The Hartree–Fock weight in nitrosyl chloride, from energy moments

Nitrosyl chloride, ClNO, lies in the yz plane, with z pointing from N to O and Cl on the +y side. It has Cl–N = 2.00 Å, N–O = 1.14 Å and ∠ClNO = 114°. Ĥ is the Coulomb Hamiltonian of 14 electrons (18 more are frozen) in 10 orbitals: 9a′² 10a′² 11a′² 2a″² 3a″² 12a′² 13a′² of Hartree–Fock (RHF) in cc-pVDZ, and the 3 virtual combinations closest to the STO-3G space. Its rounded integrals define a finite-basis problem, not the continuum one. Energies are in mEh, with totals counted from E(RHF) = −588.713 Eh. The Fock levels are 9a′ −972 (50% on O), 10a′ −774 (60% on O), 11a′ −766 (50% on N), 2a″ −729 (58% on O), 3a″ −451, 12a′ −451, 13a′ −426 (57% on Cl), 4a″ 85 (59% on N), 14a′ 109 (53% on N) and 15a′ 775 (54% on N). Percentages are uncertified weights of orbitals on atoms and, below, of vectors in excitations i → a of the RHF determinant (only the largest are listed).

ψ is the lowest of 2528 ¹A′ states (in Cs), with energy E₀. Bound w = |⟨Φ|ψ⟩|², for the RHF determinant Φ, from its Lanczos coefficients a_k (diagonal) and b_k, which encode its energy moments, and a sharp floor under the second level. Bounds are rounded outwards. Widths are taken from the printed bounds; other table entries, intermediate steps and diagnostics use unrounded values.

As exceptions, (V/D)², the share of the variance and the share of the slack come from the printed numbers.

The second ¹A′ level (60% 3a″ → 4a″), rounded down, is β = 49. A verified Cholesky factorization of Ĥ − β plus a rank-one term proves that only ψ lies below it (this step needs the whole matrix, and is not timed below). So w is Φ's whole weight below 49. These are the heaviest excitations in ψ, each with the norm V and mean energy D of its part of ĤΦ, and the first-order weight (V/D)² (all uncertified):
excitation | coupling V | energy D | (V/D)² | weight in ψ
13a′² → 14a′² | 118 | 578 | 0.042 | 0.031
2a″² → 4a″² | 184 | 878 | 0.044 | 0.020
10a′ 2a″ → 4a″ 14a′ | 184 | 1242 | 0.022 | 0.012
3a″ 13a′ → 4a″ 14a′ | 61 | 809 | 0.0057 | 0.0085
11a′ 2a″ → 4a″ 15a′ | 193 | 1735 | 0.012 | 0.0054

Their V² make up 59% of the variance, b₁² = 454.39². With a₁ = 0, Cantelli's inequality gives w ≥ 49²/(49² + 454.39²) ≈ 0.011. Next, a₂ = 1934.35, so the Ritz values are 967.175 ∓ √(967.175² + 454.39²) = −101.42 and 2035.77. As E₀ is below the first, averaging (Ĥ − 2035.77)² in Φ gives w ≤ (454.39² + 2035.77²)/2137.19² ≈ 0.953 (Gauss). For the other side, the pivots of the Lanczos matrix minus β start from d₁ = −49, with d₂ = 1934.35 − 49 + 454.39²/49 = 6099.0. Closing the chain with a* = β + b₂²/d₂ = 49 + 1045.76²/6099.0 = 228.3 makes β an eigenvalue, with the levels −385, 49 and 2498.7 (Gauss–Radau) and the lowest eigenvector (1, −0.8473, 1.4447). No spectrum with these moments has less weight below β (Chebyshev–Markov–Stieltjes), so w ≥ 1/(1 + 0.8473² + 1.4447²) ≈ 0.262.

Repeating this for 10 steps (53 ms to find a_k and b_k), the lowest levels also enclose E₀ (Lehmann, Ritz). The last column uses the uncertified w = 0.8862:
k | a_k | b_k | d_k | a* | E₀ ≥ | E₀ ≤ | w ≥ | w ≤ | width/(1 − w)
1 | 0 | 454 | −49 | −4165 | −4213.7 | 0 | 0.011 | 1 | 8.7
2 | 1934 | 1046 | 6099 | 228 | −385.1 | −101.4 | 0.262 | 0.953 | 6.1
3 | 3243 | 1837 | 3015 | 1168 | −201.9 | −119.4 | 0.548 | 0.930 | 3.4
4 | 3858 | 2082 | 2690 | 1660 | −161.0 | −126.8 | 0.703 | 0.914 | 1.9
5 | 4388 | 1866 | 2727 | 1325 | −144.0 | −130.5 | 0.801 | 0.903 | 0.90
6 | 3833 | 1746 | 2508 | 1265 | −137.3 | −132.1 | 0.850 | 0.897 | 0.41
7 | 3181 | 1585 | 1917 | 1359 | −135.2 | −132.8 | 0.869 | 0.893 | 0.21
8 | 4183 | 2828 | 2823 | 2881 | −134.5 | −133.1 | 0.876 | 0.891 | 0.13
9 | 7341 | 3374 | 4461 | 2602 | −133.95 | −133.26 | 0.8813 | 0.8895 | 0.072
10 | 4880 | 1869 | 2278 | 1582 | −133.71 | −133.37 | 0.8841 | 0.8886 | 0.040

At k = 3, 89% of the slack is in the lower bound, whose spectrum puts 0.40 at 49. The true second level has 0.0057, and the heaviest excited levels have 0.0057 at 49 (60% 3a″ → 4a″), 0.015 at 314 (47% 11a′ → 14a′) and 0.013 at 465 (25% 2a″ → 4a″), uncertified. Lowering β to −42 or −97 would leave w ≥ 0.206 or 0.011. Knowing E₀ = −133.56 would give Eckart's w ≥ 49/182.56 ≈ 0.268, and Gordon's w ≤ 1/(1 + (133.56/454.39)²) ≈ 0.921, and then [0.762, 0.903] at k = 2, [0.836, 0.895] at k = 3 and [0.864, 0.891] at k = 4.

Varying N–O, with new orbitals each time:
N–O | b₁ | a₂ | b₂ | β | w ≥ (Cantelli) | w at k = 2 | w later | heaviest excitation
1.00 Å | 435 | 2222 | 1075 | 127 | 0.078 | [0.488, 0.966] | [0.9250, 0.9287] at k = 9 | 1.9% 13a′² → 14a′²
1.14 Å | 454 | 1934 | 1046 | 49 | 0.011 | [0.262, 0.953] | [0.8841, 0.8886] at k = 10 | 3.1% 13a′² → 14a′²
1.30 Å | 477 | 1693 | 977 | −13 | none | [0.125, 0.936] | [0.8390, 0.8426] at k = 12 | 3.1% 13a′² → 14a′²
1.50 Å | 499 | 1481 | 899 | −74 | none | [0.045, 0.915] | [0.7651, 0.7685] at k = 13 | 2.6% 2a″² → 4a″²
1.80 Å | 323 | 1115 | 763 | −125 | none | [0, 0.933] | [0.2063, 0.2098] at k = 17 | 16% 3a″ → 4a″

So w falls at each step from 1.00 Å to 1.80 Å.